Sums of squares for the gap of a 5-state chain with a matrix-product ground state

On an infinite chain with the states |0⟩, |1⟩, |2⟩, |3⟩, |4⟩, Ω has amplitudes ⋯A(s₁)A(s₂)⋯, where
A(0) = [[0,0,0], [2,0,0], [0,−1,0]]
A(1) = [[1,0,0], [0,1,0], [0,0,0]]
A(2) = [[0,0,1], [0,0,0], [0,−1,0]]
A(3) = [[0,2,0], [0,0,−1], [−2,0,0]]
A(4) = [[0,0,1], [−1,0,0], [0,1,0]]
In H = Σhᵢ, each h = P₁ + 3P₂ + 2P₃ acts on 2 adjacent sites. The P's project on the spans of these vectors:
P₁: |00⟩ − |20⟩ + |22⟩; |00⟩ − |22⟩ + |40⟩; |04⟩ + |42⟩ + |44⟩; |13⟩ − |24⟩ − |44⟩; |22⟩ + |31⟩ + |40⟩; |02⟩ − |04⟩ − |20⟩ − |24⟩; |02⟩ − |04⟩ + |22⟩ + |24⟩; |13⟩ + |20⟩ − |31⟩ − |42⟩
P₂: |01⟩ − |10⟩ − |21⟩; |01⟩ − |12⟩ + |14⟩ + |41⟩; |12⟩ − |14⟩ + |21⟩ + |41⟩; |01⟩ − |10⟩ − |12⟩ − |14⟩ + 2|21⟩ − |33⟩ − |41⟩
P₃: 2|11⟩ − |32⟩ + |34⟩; 2|11⟩ − |23⟩ − |30⟩ − |34⟩ + |43⟩; |03⟩ + |23⟩ + 2|30⟩ − |32⟩ + |34⟩ + 2|43⟩; |03⟩ − 2|11⟩ − 3|23⟩ − |30⟩ − |32⟩
Bound the bulk gap Δ.

All bounds are rounded outwards (lower ones down, upper ones up). The percentage after “at least” comes from the printed bounds, and is rounded down.

The entries of A(s₁)A(s₂) give the 2-site states that occur in Ω:
(1,1): |11⟩ − 2|23⟩ + 4|30⟩ − 2|34⟩ − 2|43⟩
(1,2): 2|13⟩ − |20⟩ − |22⟩ + |24⟩ + 2|31⟩ − |40⟩ − |42⟩ + |44⟩
(1,3): |12⟩ + |14⟩ − 2|33⟩
(2,1): 2|01⟩ + 2|10⟩ − |14⟩ + 2|33⟩ − |41⟩
(2,2): 4|03⟩ + |11⟩ + |30⟩ + |32⟩ − |34⟩ − 2|43⟩
(2,3): 2|02⟩ + 2|04⟩ − |13⟩ − |42⟩ − |44⟩
(3,1): −2|00⟩ + |04⟩ − 2|20⟩ + |24⟩ − 2|31⟩ + 2|40⟩ − |44⟩
(3,2): −|01⟩ − |21⟩ − 4|33⟩ + |41⟩
(3,3): |03⟩ + |23⟩ − 2|32⟩ − 2|34⟩ − |43⟩
They span 9 of 25 dimensions. Products of length 2 span all 3×3 matrices and 3 sites have exactly 9 zero-energy states. So on any longer stretch those differ only by their end indices, and Ω is the infinite chain's only one.

The transfer map E(X) = ΣA(s)XA(s)ᵀ is [[1,4,2], [5,1,1], [4,3,0]] on X₁₁,X₂₂,X₃₃ and [[1,−2,−1], [−3,0,2], [−4,0,0]] on X₁₂,X₂₃,X₃₁ (likewise transposed). From (x − 7)(x² + 5x + 5)(x³ − x² − 10x − 16)² = 0 its top eigenvalue is λ = 7, with left eigenvector L = diag(39, 34, 16) and right R = diag(1, 1, 1). The next in modulus is 4.244, so the correlation length is 2.00.

One site has density matrix [[152,0,16,0,−84], [0,73,0,0,0], [16,0,55,0,23], [0,0,0,254,0], [−84,0,23,0,89]]/623. A single mode Σₓe^(ikx)(Oₓ − ⟨O⟩)Ω is orthogonal to Ω, so Δ is at most its energy f/S, where f and S are the Fourier sums over all x of ⟨O₀†HOₓ⟩ and of the connected Cₓ = ⟨O₀†Oₓ⟩. Cₓ and S come from unrounded values. The 9 best distinct bounds from the |s⟩⟨t|, with k the best multiple of π/2 or π/3 for each O:
O | ⟨O⟩ | C₀, C₁, C₂ | f | k | S | Δ ≤
|0⟩⟨0| | 152/623 | 0.184, −0.0449, 0.0233 | 0.337 − 0.0533 cos k | π | 0.371 | 1.06
|0⟩⟨1| | 0 | 73/623, 136/4361, 0.00891 | 0.1702 + 0.01559 cos k | 0 | 0.2347 | 0.792
|0⟩⟨3| | 0 | 254/623, 136/4361, 0.0105 | 0.611 + 0.0150 cos k | 0 | 346/623 | 1.13
|0⟩⟨4| | −12/89 | 0.125, −0.0108, 0.00567 | 0.200 + 0.0123 cos k | π | 0.170 | 1.11
|3⟩⟨0| | 0 | 152/623, 136/4361, 0.0105 | 0.202 + 0.00952 cos k | 0 | 244/623 | 0.541
|3⟩⟨1| | 0 | 73/623, 156/4361, 0.0214 | 0.0906 + 0.00362 cos k | 0 | 0.308 | 0.306
|3⟩⟨2| | 0 | 55/623, −32/4361, −46/30527 | 0.09954 + 0.02819 cos k | π | 0.09537 | 0.749
|3⟩⟨4| | 0 | 1/7, 256/4361, 0.0297 | 0.1398 + 0.0003819 cos k | 0 | 0.4151 | 0.338
|4⟩⟨3| | 0 | 254/623, 256/4361, 0.0297 | 0.837 − 0.0140 cos k | 0 | 0.680 | 1.22
Optimizing a plane wave of one tensor B that replaces the A's on 1, 2, 3 sites (36, 180, 900 parameters, 7 s) gives Δ ≤ 0.0882, 0.0649, 0.0617 at k = 0.

Lower bounds. Let εₘ be the least nonzero level of m consecutive terms with open ends. Terms more than 1 apart commute, so their products are ≥ 0, and ‖h‖ ≤ 3. Squaring the block and adding its translates, as Knabe did, then gives Δ ≥ (mεₘ − 3)/(m − 1), which no length below makes positive. More flexibly, a semidefinite program makes Σᵢⱼhᵢhⱼ/(m − |i − j|) − γΣhᵢ/m + Y⊗1 − 1⊗Y ≥ 0 on the block, where Y acts on the excited states of m − 1 terms, within each class of strings that they connect. Over all translates Y cancels and only distant products are missing, so H² ≥ γH and Δ ≥ γ.
m | largest matrix | εₘ ≥ | unknowns in Y | γ | seconds
2 | 47 | 0.0571 | 56 | fails (≈ −1.0) | 0.05
3 | 219 | 0.0923 | 2322 | fails (≈ −0.027) | 6

So Δ ≤ 0.0617, and none of these lower bounds is positive. The level ε₃ exceeds Δ by at least 49%. A ring of 6 sites has gap 0.0577 (uncertified).